Ground-state bootstrap of a Kerr oscillator with one- and three-photon driving

A bosonic mode a has, with no cut-off on the number of quanta,
  H = a†²a² − 6a†a + 3(a† + a) − 0.25(a†³ + a³) − 0.1(a†³a + a†a³).
Bound its lowest eigenvalue E₀ on both sides.

Bounds, including derived ones, are rounded outwards (lower ones down, upper ones up). Widths and growth factors come from the printed numbers, and keep two significant digits.

Means are taken in a ground state, averaged over complex conjugation, so they are real. The equation of motion is
  [a, H] = −0.3a†²a + 2a†a² − 0.1a³ − 0.75a†² − 6a + 3
For y(m, n) = ⟨a†ᵐaⁿ⟩, stationarity is the recursion
  −0.1(m − 3n) y(m + 2, n) + 2(m − n) y(m + 1, n + 1) − 0.1(3m − n) y(m, n + 2) + 0.75n y(m + 2, n − 1) − 0.75m y(m − 1, n + 2) + 0.3n(n − 1) y(m + 1, n − 1) + (m − n)(m + n − 7) y(m, n) − 0.3m(m − 1) y(m − 1, n + 1) + 0.75n(n − 1) y(m + 1, n − 2) − 3n y(m, n − 1) + 3m y(m − 1, n) − 0.75m(m − 1) y(m − 2, n + 1) + 0.1n(n − 2)(n − 1) y(m, n − 2) − 0.1m(m − 2)(m − 1) y(m − 2, n) + 0.25n(n − 2)(n − 1) y(m, n − 3) − 0.25m(m − 2)(m − 1) y(m − 3, n) = 0
Some of its first cases, as ⟨[O, H]⟩ = 0, are
  O = a: −0.1⟨a³⟩ + 1.7⟨a†a²⟩ − 0.75⟨a²⟩ − 6⟨a⟩ + 3 = 0
  O = a²: −0.2⟨a⁴⟩ + 4⟨a†a³⟩ − 0.6⟨a†²a²⟩ − 1.5⟨a†a²⟩ − 10⟨a²⟩ − 0.6⟨a†a⟩ + 4.5⟨a⟩ = 0
  O = a†a²: 0.1⟨a†a⁴⟩ + 1.5⟨a†²a³⟩ + 0.75⟨a⁴⟩ − 1.5⟨a†a³⟩ − 4.6⟨a†a²⟩ − 4.5⟨a²⟩ + 6⟨a†a⟩ = 0
  O = a³: −0.3⟨a⁵⟩ + 6⟨a†a⁴⟩ − 0.9⟨a†²a³⟩ − 2.25⟨a†²a²⟩ − 12⟨a³⟩ − 1.8⟨a†a²⟩ + 9⟨a²⟩ − 4.5⟨a†a⟩ − 0.6⟨a⟩ − 1.5 = 0
No operator lowers the ground energy, so ⟨O†[H, O]⟩ ≥ 0:
  O = a: 0.4⟨a†a³⟩ − 2⟨a†²a²⟩ + 0.75⟨a³⟩ + 6⟨a†a⟩ − 3⟨a⟩ ≥ 0
  O = a†: −0.4⟨a†a³⟩ + 2⟨a†²a²⟩ − 0.75⟨a³⟩ − 0.6⟨a²⟩ − 2⟨a†a⟩ + 3⟨a⟩ − 6 ≥ 0
  O = a†a: 0.4⟨a†a³⟩ + 2.25⟨a³⟩ − 3⟨a⟩ ≥ 0
  O = a²: 0.8⟨a†²a⁴⟩ − 4⟨a†³a³⟩ + 1.5⟨a†a⁴⟩ + 0.6⟨a†a³⟩ + 10⟨a†²a²⟩ + 1.5⟨a³⟩ − 6⟨a†a²⟩ ≥ 0
  O = a†²: −0.8⟨a†²a⁴⟩ + 4⟨a†³a³⟩ − 1.5⟨a†a⁴⟩ − 4.6⟨a†a³⟩ + 14⟨a†²a²⟩ − 4.5⟨a³⟩ + 6⟨a†a²⟩ − 4.8⟨a²⟩ − 16⟨a†a⟩ + 12⟨a⟩ − 20 ≥ 0

For a short certificate, H equals −23.6 + v†Gv, where the positive pivots of G's Gaussian elimination show that it is a sum of squares:
  v = (a², a†a, a, a†, 1), G = [0.238, −0.1, 0.513, −0.25, 0.538; −0.1, 0.762, −0.63, 0.117, −4.2; 0.513, −0.63, 1.367, −0.538, 3.49; −0.25, 0.117, −0.538, 0.271, −0.607; 0.538, −4.2, 3.49, −0.607, 23.329], pivots ≈ 0.24, 0.72, 0.023, 0.0055, 0.082
So E₀ ≥ −23.6.

By themselves, squares O†O with O above degree 2 add nothing, since their leading terms can't cancel. They count in the rows that impose both ⟨O†O⟩ ≥ 0 and ⟨O†[H, O]⟩ ≥ 0. The table has the least and greatest ⟨H⟩ that the constraints allow, for all O up to a degree, from exactly checked semidefinite duals. The width between them is relative to 2.67, the best upper bound's gain over the best coherent state, whose energy is about −20.002.

constraints | free moments | lower | upper | width | seconds
squares only | 8 | −23.13 | none | — | 0.01
both, degree 2 | 9 | −23.13 | −1.89 | 8.0 | 0.04
both, degree 3 | 12 | −22.6762 | −5.76 | 6.3 | 0.06
both, degree 4 | 15 | −22.6731952 | −21.15 | 0.57 | 0.09
both, degree 5 | 18 | −22.67319337 | −22.67319298 | 1.5×10⁻⁷ | 0.2

A trial state with 70 oscillator states gives E₀ ≤ −22.67319336. With constraints left out at degree 4, each bound's distance from the opposite end of the best interval, [−22.67319337, −22.67319336], grows by the factor in brackets:

restriction | lower | upper
O above degree 2 only annihilates | −22.766 (×50000) | −2.11 (×14)
O above degree 2 has at most one creation operator | −22.691 (×9700) | −4.55 (×12)
⟨O†[H, O]⟩ ≥ 0 only to degree 3, stationarity kept | −22.6731972 (×2.1) | −19.09 (×2.4)
⟨O†O⟩ only to degree 3 | −22.67336 (×91) | −14.91 (×5.1)

With ⟨H⟩ at most the trial state's energy, the constraints bound other means, beside uncertified values.

mean of | certified at degree 4 | an optimum with squares only
a†a | [4.36103, 4.36106] | 4.47
a†²a² | [15.58474, 15.58484] | 16.42
a† + a | [−3.73543, −3.73540] | −3.58
a†² + a² | [4.86231, 4.86241] | 3.84

The best coherent state, rounded to a = −1.7 − 1.1i, gives E₀ ≤ −19.996. On the Fock states |2⟩, |3⟩, |4⟩, |5⟩, |6⟩,
  H = [−10, 3√3, −0.4√3, −0.5√15, 0; 3√3, −12, 6, −0.6√5, −0.5√30; −0.4√3, 6, −12, 3√5, −0.4√30; −0.5√15, −0.6√5, 3√5, −10, 3√6; 0, −0.5√30, −0.4√30, 3√6, −6],
and the vector (0.22, −0.69, 1, −0.8, 0.38) gives E₀ ≤ −22.45. The ratio ⟨a†²a²⟩/⟨a†a⟩² is in [0.8194, 0.8195], so the number distribution is narrower than Poisson's. The variance of a + a† is in [0.6309, 0.6314], below the vacuum's 1.